OH⁸⁺ at a bond length of 0.8, lowest π state: a moment bootstrap for the energy, and which identities to add

An electron moves around two fixed nuclei on the z axis: A, of charge 8, at z = −0.4, and B, of charge 1, at z = 0.4. Its distances are a from A and b from B. E is the lowest level with angular momentum 1 about the z axis. In atomic units, without the constant Coulomb energy between A and B,
  H = −∇²/2 + V, with V = −8/a − 1/b.
A large variational calculation gives E ≈ −9.09439 (computed), and the continuum for this symmetry starts at 0. The task is to prove a lower bound without a basis set.

Use the prolate spheroidal coordinates λ = 5(a + b)/4 and μ = 5(a − b)/4, and let p = λ² − μ², so that λ ≥ 1, −1 ≤ μ ≤ 1 and V = 35μ/(2p) − 45λ/(2p). The lowest state is unique and has no nodes beyond those that its symmetry forces, so it is χ times a function of λ and μ, where χ = x + iy. As ∇²χ = 0, ∇²(χf) = χΔf, where Δf = ∇²f + 2∇χ·∇f/χ. Then
  |∇λ|² = 25(λ² − 1)/(4p), |∇μ|² = 25(1 − μ²)/(4p), ∇λ·∇μ = 0, Δλ = 25λ/p, Δμ = −25μ/p.

Let ψ be the lowest state, ⟨X⟩ the mean of X with weight |ψ|², and g = ∇ ln(ψ/χ). For any function f, ⟨f(H − E)⟩ = 0, which after integrating by parts reads
  ⟨f|g|²/2 + f(V − E) − Δf/4⟩ = 0.
For any vector field Y, integrating by parts gives
  ⟨Y·g + div Y/2⟩ = 0,
where div includes the weight |χ|², so that div(h∇v) = ∇h·∇v + hΔv. Here Y and ∇f must stay bounded near the charges, have no jumps, and grow at most like a power, so that no boundary term is left. The bootstrap keeps a few of these identities, forgets that they come from a wave function, and allows any probability distribution of the configuration and of g that satisfies them. The bound is the lowest energy of any allowed distribution. An identity that this distribution already satisfies can't improve it alone. One that it violates may not either, if other distributions tie with it. To prove a bound, add the identities with multipliers, so that f and Y become sums. Completing the square in g gives
  ⟨f(V − E) − Δf/4 + div Y/2 − |Y|²/(2f)⟩ ≤ 0, provided that f ≥ 0.
So if the function in these brackets is nowhere negative with E₀ in place of E, then (E − E₀)⟨f⟩ ≥ 0, and E ≥ E₀. “Proved” means that this was verified rigorously for all configurations by Bernstein subdivision. Proved bounds are rounded down, and the gaps and their percentages come from the bounds and E as printed. Limits are for ε → 0⁺, and a vanishing probability can still add to a mean that is large there. The distributions are rounded, so they meet even the kept identities only to within about 3% of their terms.

Each round scans a list of 22 simple identities for single additions, taking each f with its matching Y. It also looks for groups, by adding all the identities up to some degree and, if they gain, dropping the least useful in turn. It sets aside additions that gain too little, are numerically doubtful, or would bring more than 6 new identities or 17 in all. Of the rest it keeps the one with the largest estimate of ln(old gap/new gap)/(n + 1), even if another has a better bound. Here n is the number of identities added, and the gap is to the computed E. Any other additions shown are picked afterwards, and only if their bounds are worse and don't nearly tie. The tests on the distributions also come afterwards, and play no part in the choice.

Start with (1) and (2):
  (1) f = 1: ⟨|g|²⟩/2 + 35⟨μ/p⟩/2 − 45⟨λ/p⟩/2 − E = 0.
  (2) Y = ∇λ: ⟨∇λ·g⟩ + 25⟨λ/p⟩/2 = 0.
With f = 1 and Y = 3.2∇λ, E ≥ −32 is proved, which leaves a gap of 23 to the computed E.
The allowed distribution with the lowest energy is about this one (computed), which no wave function has:
  probability 1 at λ = 1/ε + 1, μ = 0 (far away, in the midplane), with g = −3.2∇λ
  probability 3.2ε at λ = 1, μ = ε − 1 (at A), with g = −3.2∇λ

Round 1. Some of the candidate identities, tested on this distribution with E = −32:
  (3) Y = ∇μ: ⟨∇μ·g⟩ − 25⟨μ/p⟩/2 = 0.
    Here the left side is 0 + 20.0 ≈ 20.0.
  (4) Y = μ∇μ: ⟨μ∇μ·g⟩ + 25⟨1/p⟩/8 − 125⟨μ²/p⟩/8 = 0.
    Here the left side is 0 + 5.0 − 25.0 ≈ −20.0.
  (5) f = μ: ⟨μ|g|²⟩/2 + 25⟨μ/p⟩/4 − 45⟨λμ/p⟩/2 + 35⟨μ²/p⟩/2 − E⟨μ⟩ = 0.
    Here the left side is 0 − 10.0 + 36.0 + 28.0 + 0 ≈ 54.0.
  (6) Y = μ∇λ: ⟨μ∇λ·g⟩ + 25⟨λμ/p⟩/2 = 0.
    Here the left side is 0 − 20.0 ≈ −20.0.
Adding identities to those kept so far would give (computed):
  (3) and (4): E ≥ −9.2
  (4): E ≥ −11.2
  (5) and (6): E ≥ −27.6
  (3): E ≥ −10.1
Keep (3) and (4). With f = 1 and Y = 1.674∇λ + (1.42 − 0.17μ)∇μ, E ≥ −9.205 is proved, which leaves a gap of 0.11.
The allowed distribution with the lowest energy is about this one (computed), which no wave function has:
  probability 0.928 at λ = 1.76, μ = −0.59 (0.47 from A), with g = −1.67∇λ − 1.52∇μ
  probability 0.072 at λ = 1.76, μ = 1 (on the axis, 0.30 from B), with g = −1.67∇λ − 1.25∇μ

Round 2. Some of the candidate identities, tested on this distribution with E = −9.205:
  (7) Y = μ²∇μ: ⟨μ²∇μ·g⟩ + 25⟨μ/p⟩/4 − 75⟨μ³/p⟩/4 = 0.
    Here the left side is −0.73 − 1.03 + 0.66 ≈ −1.10.
  (8) f = λ: ⟨λ|g|²⟩/2 − 25⟨λ/p⟩/4 − 45⟨λ²/p⟩/2 + 35⟨λμ/p⟩/2 − E⟨λ⟩ = 0.
    Here the left side is 14.8 − 4.1 − 25.9 − 5.1 + 16.2 ≈ −4.1.
  (9) Y = λ∇λ: ⟨λ∇λ·g⟩ + 125⟨λ²/p⟩/8 − 25⟨1/p⟩/8 = 0.
    Here the left side is −14.3 + 18.0 − 1.2 ≈ 2.5.
Adding identities to those kept so far would give (computed):
  (7): E ≥ −9.147
  (8) and (9): no gain (meaning under about 1% of what is left to gain)
Keep (7). With f = 1 and Y = 1.666∇λ + (1.456 − 0.157μ − 0.056μ²)∇μ, E ≥ −9.148 is proved, which leaves a gap of 0.054.
The allowed distribution with the lowest energy is about this one (computed), which no wave function has:
  probability 0.823 at λ = 1.77, μ = −0.42 (0.54 from A), with g = −1.67∇λ − 1.51∇μ
  probability 0.15 at λ = 1.76, μ = −1 (on the axis, 0.30 from A), with g = −1.67∇λ − 1.56∇μ
  probability 0.027 at λ = 1.8, μ = 1 (on the axis, 0.32 from B), with g = −1.67∇λ − 1.24∇μ

Round 3. Some of the candidate identities, tested on this distribution with E = −9.148:
  (5) as above.
    Here the left side is −3.93 − 1.10 + 7.00 + 2.32 − 4.29 ≈ 0.00.
  (6) as above.
    Here the left side is 3.89 − 3.89 ≈ 0.00.
  (9) as above.
    Here the left side is −14.2 + 17.7 − 1.1 ≈ 2.4.
  (10) f = μ²: ⟨μ²|g|²⟩/2 − 25⟨1/p⟩/8 + 125⟨μ²/p⟩/8 − 45⟨λμ²/p⟩/2 + 35⟨μ³/p⟩/2 − E⟨μ²⟩ = 0.
    Here the left side is 2.74 − 1.13 + 2.07 − 5.28 − 1.40 + 2.95 ≈ −0.05.
  (11) Y = μ²∇λ: ⟨μ²∇λ·g⟩ + 25⟨λμ²/p⟩/2 = 0.
    Here the left side is −2.94 + 2.93 ≈ −0.01.
  (12) f = λ²: ⟨λ²|g|²⟩/2 + 25⟨1/p⟩/8 − 125⟨λ²/p⟩/8 − 45⟨λ³/p⟩/2 + 35⟨λ²μ/p⟩/2 − E⟨λ²⟩ = 0.
    Here the left side is 26.1 + 1.1 − 17.7 − 45.1 − 9.6 + 28.6 ≈ −16.6.
  (13) Y = λμ∇μ: ⟨λμ∇μ·g⟩ + 25⟨λ/p⟩/8 − 125⟨λμ²/p⟩/8 = 0.
    Here the left side is 1.61 + 2.00 − 3.66 ≈ −0.05.
  (8) as above.
    Here the left side is 14.8 − 4.0 − 25.5 − 5.4 + 16.2 ≈ −3.9.
  (14) f = λμ: ⟨λμ|g|²⟩/2 + 35⟨λμ²/p⟩/2 − 45⟨λ²μ/p⟩/2 − E⟨λμ⟩ = 0.
    Here the left side is −6.9 + 4.1 + 12.3 − 7.6 ≈ 1.9.
  (15) Y = λμ∇λ: ⟨λμ∇λ·g⟩ + 125⟨λ²μ/p⟩/8 − 25⟨μ/p⟩/8 = 0.
    Here the left side is 6.86 − 8.57 + 0.55 ≈ −1.16.
Adding identities to those kept so far would give (computed):
  (5), (6), (9), (10), (11) and (12): E ≥ −9.100
  (13): no gain
  (6): no gain
  (8) and (9): no gain
  (14) and (15): no gain
Keep (5), (6), (9), (10), (11) and (12). Leaving one of them out would give, for example (computed):
  (5), (6), (9), (11) and (12) alone: E ≥ −9.109
  (5), (6), (9), (10) and (12) alone: E ≥ −9.109
With f = 1 − 0.0994μ + 0.003λ² − 0.1275μ² and Y = (1.62374 + 0.037λ − 0.16μ − 0.22μ²)∇λ + (1.4283 − 0.412μ − 0.236μ²)∇μ, E ≥ −9.1002 is proved, which leaves a gap of 0.0058.
The allowed distribution with the lowest energy is about this one (computed), which no wave function has:
  probability 0.549 at λ = 1.52, μ = −0.5 (0.41 from A), with g = −1.66∇λ − 1.54∇μ
  probability 0.24 at λ = 2.85, μ = −0.14 (1.1 from A), with g = −1.69∇λ − 1.43∇μ
  probability 0.11 at λ = 2.65, μ = −1 (on the axis, 0.66 from A), with g = −1.67∇λ − 1.62∇μ
  probability 0.063 at λ = 1.6, μ = −1 (on the axis, 0.24 from A), with g = −1.66∇λ − 1.64∇μ
  probability 0.023 at λ = 1.16, μ = 0.57 (0.24 from B), with g = −1.66∇λ − 1.23∇μ
  probability 0.015 at λ = 3, μ = 0.2 (1.1 from B), with g = −1.69∇λ − 1.33∇μ

Round 4. Some of the candidate identities, tested on this distribution with E = −9.1002:
  (16) f = μ³: ⟨μ³|g|²⟩/2 − 75⟨μ/p⟩/8 + 225⟨μ³/p⟩/8 − 45⟨λμ³/p⟩/2 + 35⟨μ⁴/p⟩/2 − E⟨μ³⟩ = 0.
    Here the left side is −2.04 + 1.71 − 2.47 + 3.58 + 1.36 − 2.16 ≈ −0.02.
  (17) Y = λ∇μ: ⟨λ∇μ·g⟩ − 25⟨λμ/p⟩/2 = 0.
    Here the left side is −3.84 + 3.89 ≈ 0.05.
  (18) Y = μ³∇λ: ⟨μ³∇λ·g⟩ + 25⟨λμ³/p⟩/2 = 0.
    Here the left side is 2.24 − 1.99 ≈ 0.25.
  (14) as above.
    Here the left side is −7.5 + 3.9 + 12.4 − 8.0 ≈ 0.8.
  (15) as above.
    Here the left side is 7.59 − 8.64 + 0.57 ≈ −0.48.
Adding identities to those kept so far would give (computed):
  (17): E ≥ −9.0996
  (16) and (18): E ≥ −9.0986
  (14) and (15): E ≥ −9.0995
Keep (16) and (18). Leaving one of them out would give, for example (computed):
  (16) alone: no gain
  (18) alone: E ≥ −9.0999
With f = 1 − 0.0575μ + 0.003λ² − 0.074μ² + 0.005μ³ and Y = (1.62351 + 0.037λ − 0.09μ − 0.13μ² + 0.009μ³)∇λ + (1.4506 − 0.295μ − 0.1555μ²)∇μ, E ≥ −9.0988 is proved, which leaves a gap of 0.0044.
One more round was tried, but did not end in a better proved bound.

With 13 identities, the gap is 0.019% of the first one, and 0.048% of the binding energy.